Torsional levels of ethoxyacetylene

Let φ be the C–C–O–C dihedral angle of ethoxyacetylene (SMILES C#COCC). In cm⁻¹, on 2π-periodic functions,

H = −(d/dφ)F(d/dφ) + V, F = 1.53 + 0.55 cos φ + 0.35 cos 2φ + 0.14 cos 3φ,
V = 355 + 199 cos φ + 151 cos 2φ + 317 cos 3φ − 4 cos 4φ − 14 cos 5φ.

V was fitted to MP2/def2-TZVP energies along a relaxed scan (rms error 5 cm⁻¹), and F to the inverse reduced moment of inertia; the rounded numbers define H. Let E₀ < E₁ < … be the levels whose states are even in φ. Bound the ground level E₀ and the spacings above it, and find what they prove about the shape of ethoxyacetylene. All claims are about this model, not about experiment.

Bounds, including derived ones, the tabulated min U and any figure marked "at least", are rounded outwards (lower ones down, upper ones up). Percentages come from the printed numbers.

Between 0° and 180°, V peaks at 0° (1004.0) and 121° (506.3). The well at 69° has V = 17.695 and V″ = 3270.79, so its harmonic quantum is √(2·1.34466·3270.79) = 93.788 and its harmonic ground level 64.589. The well at 180° has V = 0.000 and V″ = 2162.00, so its harmonic quantum is √(2·1.19000·2162.00) = 71.733 and its harmonic ground level 35.867.

For any S(φ), Barta's inequality with exp S gives E₀ ≥ min U, where U = V − (FS′)′ − FS′². A cosine series S makes U a polynomial in cos φ, whose minimum is checked by Sturm's theorem.

S = −3 cos φ gives U ≈ 348.9 + 194.0 cos φ + 155.1 cos 2φ + 316.0 cos 3φ − 4.1 cos 4φ − 13.7 cos 5φ, with the minima 7.9 at 69° and 3.6 at 180°.

S = −2.7 cos φ + 1.5 cos 2φ gives a U with the minima 10.5 at 69° and 10.4 at 180°.

S = −5.57 cos φ + 0.97 cos 2φ − 2.22 cos 3φ gives a U with the minima 34.656 at 69° and 34.585 at 172°.

cosines in S | best min U found | distance to the upper bound 35.443051, relative to the zero-point energy 35.4 | time
1 | 3.5 | 90% | 70 ms
2 | 10.3 | 71% | 90 ms
3 | 34.58 | 2.4% | 100 ms
4 | 35.420 | 0.065% | 200 ms
6 | 35.44220 | 0.0024% | 500 ms

Excited levels need another argument. Keep cos mφ for m ≤ M. Within the omitted waves H ≥ 1.17m², and only the first 5 of them couple back, so a finite matrix bounds every level from below. That floor passes E₁ only from m ≈ √(64.27/1.17) = 7.4. The upper ends are Ritz values, and the results after this table use M = 36. Rows that would repeat the one above are left out.

M | E₀ | E₁ | time
6 | [−78, 52] | [−13, 93] | 9 ms
12 | [30.6, 35.9] | [42, 66] | 10 ms
18 | [35.4411, 35.4447] | [64.263, 64.277] | 20 ms
24 | [35.443049, 35.443052] | [64.270712, 64.270802] | 20 ms
30 | [35.443050, 35.443051] | [64.270764, 64.270765] | 30 ms

In this table Barta's bound with 4 cosines is passed at M = 18. The lowest harmonic level, 35.867, is too high by at least 0.42.

With E₁ in [64.270764, 64.270765], the spacing E₁ − E₀ is 28.827 to 28.828. The same truncation works in the other sector, where the bounds are subtracted before rounding. Among sin mφ, the lowest level is 28.827 to 28.828 above E₀. E₀ is about 470.9 below the lowest peak, at 121°.

Which levels belong to the well at 69°? A Ritz vector's residual, over the certified distance to the neighbouring levels, bounds the error in any probability (Davis–Kahan), here by 7×10⁻⁶. The weights from 0° to 121°, with its symmetric images, are:

level | energy | weight
E₀ | [35.443050, 35.443051] | ≤ 0.001
E₁ | [64.270764, 64.270765] | ≥ 0.999

So E₁ is the first of these levels to lie mostly in that range, and it is below the well's rim, 506.3. That conformer of ethoxyacetylene is 28.827 to 28.828 cm⁻¹ above the ground level. Against the well at 180°, the minima alone would say 17.70, and the harmonic levels 28.72.

Gaps and ratios use the printed bounds unless stated. Intermediate decimals and uncertified values are each rounded from full precision, but the harmonic levels and the differences between wells use the printed ones.